Relaxation rate of a birth–death process with saturating self-activation

A count n = 0, 1, 2, … rises by one at rate b(n) = 0.5 + 16n/(n + 1) (inflow + saturating self-activation) and falls by one at rate d(n) = 2n + 2n/(n + 4) (decay + Michaelis–Menten removal). Bound the generator's gap Δ, with no cut-off on n.

Bounds are rounded outwards (lower ones down, upper ones up), and the constant B in Hardy's inequality is rounded up. Percentages come from the printed bounds.

For any observable f, the differences f(n+1) − f(n) decay under a tridiagonal matrix whose row n is −d(n), a(n) = b(n) + d(n+1), −b(n+1). Constants drop out, so its lowest level is Δ. A positive trial vector with successive ratios v(n) gives Chen's Barta-type bound Δ ≥ inf κ(n), κ = a(n) − d(n)/v(n−1) − b(n+1)v(n).
With v = 1, κ = (2n⁴ + 24n³ + 90n² + 36n − 224)/[(n + 5)(n + 1)(n + 4)(n + 2)], and runs −5.6, −0.4, 6/7, 47/35, 71/45, 1.71, …. Its least value is at n = 0, and gives no bound.

From π(n+1)/π(n) = b(n)/d(n+1), the equilibrium π runs 0.115, 0.024, 0.043, 0.071, 0.098, 0.118, 0.123, 0.115, 0.096, 0.073, 0.051, 0.033, 0.019, 0.011, 0.0056, 0.0027, …, with median 6 and peaks at 0 and 6. Hardy's inequality gives Δ ≥ 1/(4B), where B is the largest product of a tail's probability and the resistance Σ1/(πb) between it and the median. From the unrounded π, the largest on each side are 0.1146 × 26.94 for n ≤ 0 and 0.1968 × 1.878 for n ≥ 9. So Δ ≥ 1/(4 × 3.09) ≥ 0.0809.

To force κ ≥ x, take p(n) = b(n+1)v(n) from the pivots p(n) = a(n) − x − b(n)d(n)/p(n−1). Long values of b, d and a are shown to five digits, but used unrounded:
n | b | d | a | p at x = 0.368, rounded down | at 0.369, up
0 | 0.5 | 0 | 2.9 | 2.532 | 2.531
1 | 8.5 | 2.4 | 79/6 | 4.7417 | 4.7377
2 | 67/6 | 14/3 | 757/42 | 6.6658 | 6.6556
3 | 12.5 | 48/7 | 21.5 | 8.2731 | 8.2525
4 | 13.3 | 9 | 2197/90 | 9.5745 | 9.5375
5 | 83/6 | 100/9 | 811/30 | 10.611 | 10.549
6 | 199/14 | 13.2 | 4541/154 | 11.436 | 11.332
7 | 14.5 | 168/11 | 191/6 | 12.1 | 11.922
8 | 265/18 | 52/3 | 7981/234 | 12.649 | 12.334
9 | 14.9 | 252/13 | 2543/70 | 13.126 | 12.543
10 | 331/22 | 150/7 | 38.512 | 13.581 | 12.44
11 | 91/6 | 352/15 | 122/3 | 14.092 | 11.688
12 | 397/26 | 25.5 | 42.799 | 14.8 | 9.1164
13 | 215/14 | 468/17 | 5659/126 | 15.978 | −1.8313
14 | 463/30 | 266/9 | 47.012 | – | –
As p(13) ≥ b(14), continue with v = 1. Then κ(14 + j) − 0.368 ≥ (204j⁴ + 13872j³ + 351716j² + 3931328j + 16300320)/[125(j + 18)(j + 19)(j + 15)(j + 16)] ≥ 0, so Δ ≥ 0.368. The pivot −1.8313 shows that a finite block has a level at or below 0.369, so Δ ≤ 0.369.

The same two tests, with x optimized:
pivots kept | tail v | Δ ≥ | Δ ≤ | width over the best upper bound | seconds
3 | 1 | none | 0.735 | – | 0.2
6 | 1 | 0.264 | 0.434 | 46% | 0.2
9 | 1 | 0.3587 | 0.384 | 6.9% | 0.2
11 | 1 | 0.3663 | 0.3732 | 1.9% | 0.2
14 | 1 | 0.36811 | 0.36893 | 0.22% | 0.2
17 | 1 | 0.368244 | 0.368309 | 0.018% | 0.2
20 | 1 | 0.368251 | 0.368255 | 0.0011% | 0.2

So 0.368251 ≤ Δ ≤ 0.368255, a width of 0.0011% of the upper bound. Hardy reaches 22% of that bound. The test function n has ⟨b⟩/Var n ≈ 12.4/11.3, about 2.98 times that bound (uncertified).